Handy–Bessis bounds for a planar rotor in the potential 2 cos φ + 2 cos 2φ − 2 cos 3φ

A planar rotor has H = n² + V in units of its rotational constant, with V = 2 cos φ + 2 cos 2φ − 2 cos 3φ and n = −i d/dφ on functions of period 2π. V has local minima of −4.06 at φ ≈ ±2.02; a local minimum of 2.00 at φ = 0; a local maximum of 2.00 at φ = π; local maxima of 2.88 at φ ≈ ±0.696. Bound the lowest level, E₀.

Bounds, including derived ones, are rounded outwards (lower ones down, upper ones up). Widths come from the printed numbers.

The lowest state has no node, so cₜ = ∫ψ cos tφ dφ are the moments of a positive measure. For a test function h, (H − E)h = R with
  R = −h″ + (2 cos φ + 2 cos 2φ − 2 cos 3φ − E)h.
At E = E₀, ∫Rψ dφ = 0. Taking h = cos tφ gives
  −cₜ₊₃ + cₜ₊₂ + cₜ₊₁ + [t² − E]cₜ + cₜ₋₁ + cₜ₋₂ − cₜ₋₃ = 0
With c₀ = 1, in terms of E, c₁ and c₂,
  c₃ = −0.5E + c₁ + c₂
  c₄ = 1 − 0.5E + 3c₁ − Ec₁ + c₂
  c₅ = 2 − E + 4c₁ − Ec₁ + 6c₂ − Ec₂
  c₆ = 2 − 6E + 0.5E² + 17c₁ − 3Ec₁ + 17c₂ − 2Ec₂
  c₇ = 20 − 16.5E + E² + 69c₁ − 23Ec₁ + E²c₁ + 41c₂ − 4Ec₂

Their Toeplitz matrix must be positive. Where that fails, some h has R > 0, which the integral above forbids at E₀. At E = −2.2,
  h = 4 − cos φ − cos 2φ + cos 3φ
  h″ = cos φ + 4 cos 2φ − 9 cos 3φ
  R = 5.8 + 4.8 cos φ + 2.8 cos 2φ + 1.2 cos 3φ + cos 4φ + 2 cos 5φ − cos 6φ
R is positive, with minimum 0.45 at φ ≈ ±2.01. As h > 0 too, the local energy E + R/h exceeds E, and E₀ > −2.2 (Barta).
At E = −1.45,
  h = 99500 − 66000 cos φ − 41000 cos 2φ + 30000 cos 3φ − 3000 cos 4φ − 2600 cos 5φ + 1000 cos 6φ − cos 7φ
  h″ = 66000 cos φ + 164000 cos 2φ − 270000 cos 3φ + 48000 cos 4φ + 65000 cos 5φ − 36000 cos 6φ + 49 cos 7φ
  R = 7275 + 4300 cos φ + 5150 cos 2φ + 900 cos 3φ + 1051 cos 4φ + 229 cos 5φ + 1849 cos 6φ + 1349.55 cos 7φ + 3599 cos 8φ − 1001 cos 9φ + cos 10φ
R is positive, with minimum 230 at φ ≈ ±1.31. Also h > 0, so E₀ > −1.45.
At E = −0.6,
  h = −2.2 + 3 cos φ + 1.1 cos 2φ − cos 3φ
  h″ = −3 cos φ − 4.4 cos 2φ + 9 cos 3φ
  R = 3.78 + 2.4 cos φ − 0.34 cos 2φ − 1.1 cos 3φ − 2.9 cos 4φ − 2.1 cos 5φ + cos 6φ
R is positive, with minimum 0.074 at φ ≈ ±2.67. Here h changes sign at φ ≈ ±0.988. Kept only where h < 0, so that hR < 0, the test function is a trial state of energy below E, so E₀ < −0.6.
At E = −1.38,
  h = −188000 + 133000 cos φ + 82000 cos 2φ − 58000 cos 3φ + 6000 cos 4φ + 5000 cos 5φ − 2000 cos 6φ + cos 7φ
  h″ = −133000 cos φ − 328000 cos 2φ + 522000 cos 3φ − 96000 cos 4φ − 125000 cos 5φ + 72000 cos 6φ − 49 cos 7φ
  R = 13560 + 9540 cos φ + 8160 cos 2φ + 1960 cos 3φ − 1721 cos 4φ − 4099 cos 5φ − 5759 cos 6φ − 2949.62 cos 7φ − 6999 cos 8φ + 2001 cos 9φ − cos 10φ
R is positive, with minimum 690 at φ ≈ ±2.36. Here h < 0, so the local energy E + R/h is below E, and E₀ < −1.38.
The table has the best bounds found as more moments are used, each with an exactly checked h. Diagonalization guides the search for E. The interval's width is relative to the first excitation energy, E₁ − E₀ ≈ 0.440.

moments up to | largest parity block | E₀ | width | seconds
harmonic 4 | 3 | [−3.80, 2.35] | 14 | 0.04
harmonic 6 | 4 | [−1.95, −0.65] | 3.0 | 0.04
harmonic 8 | 5 | [−1.62, −1.18] | 1.0 | 0.05
harmonic 10 | 6 | [−1.441, −1.388] | 0.12 | 0.05
harmonic 12 | 7 | [−1.4149, −1.4137] | 0.0027 | 0.06
harmonic 14 | 8 | [−1.41438, −1.41423] | 3.4×10⁻⁴ | 0.08
harmonic 16 | 9 | [−1.4143098, −1.4143014] | 1.9×10⁻⁵ | 0.09
harmonic 20 | 11 | [−1.414305613, −1.414305609] | 9.1×10⁻⁹ | 0.1

Let E* be the lowest level for V = 2 cos φ + 2 cos 2φ − cos 3φ. With test functions h,
  R = −h″ + (2 cos φ + 2 cos 2φ − cos 3φ − E)h
  −0.5cₜ₊₃ + cₜ₊₂ + cₜ₊₁ + [t² − E]cₜ + cₜ₋₁ + cₜ₋₂ − 0.5cₜ₋₃ = 0
  c₃ = −E + 2c₁ + 2c₂
  c₄ = 2 − 2E + 8c₁ − 2Ec₁ + 5c₂
  c₅ = 6 − 6E + 21c₁ − 4Ec₁ + 22c₂ − 2Ec₂
At E = −1.2,
  h = 53.2 − 30.3 cos φ − 19 cos 2φ + 10 cos 3φ − 0.6 cos 4φ − cos 5φ
  h″ = 30.3 cos φ + 76 cos 2φ − 90 cos 3φ + 9.6 cos 4φ + 25 cos 5φ
  R = 9.54 + 10.24 cos φ + 2.35 cos 2φ − 2.1 cos 3φ − 5.17 cos 4φ − 7.3 cos 5φ − 6.6 cos 6φ − 0.7 cos 7φ + 0.5 cos 8φ
R is positive, with minimum 0.44 at φ ≈ ±2.18. Also h > 0, so E* > −1.2.
At E = −1,
  h = −48 + 37 cos φ + 20 cos 2φ − 10 cos 3φ + cos 4φ + cos 5φ
  h″ = −37 cos φ − 80 cos 2φ + 90 cos 3φ − 16 cos 4φ − 25 cos 5φ
  R = 14 + 14.5 cos φ + 13 cos 2φ + 7 cos 3φ + 9.5 cos 4φ + 7 cos 5φ + 7 cos 6φ + 0.5 cos 7φ − 0.5 cos 8φ
R is positive, with minimum 1.4 at φ ≈ ±1.70. Here h changes sign at φ ≈ ±0.173, so E* < −1.
Moments up to harmonic 20 put E* in [−1.116505387, −1.116505386], and E* − E₀ in [0.297800222, 0.297800227].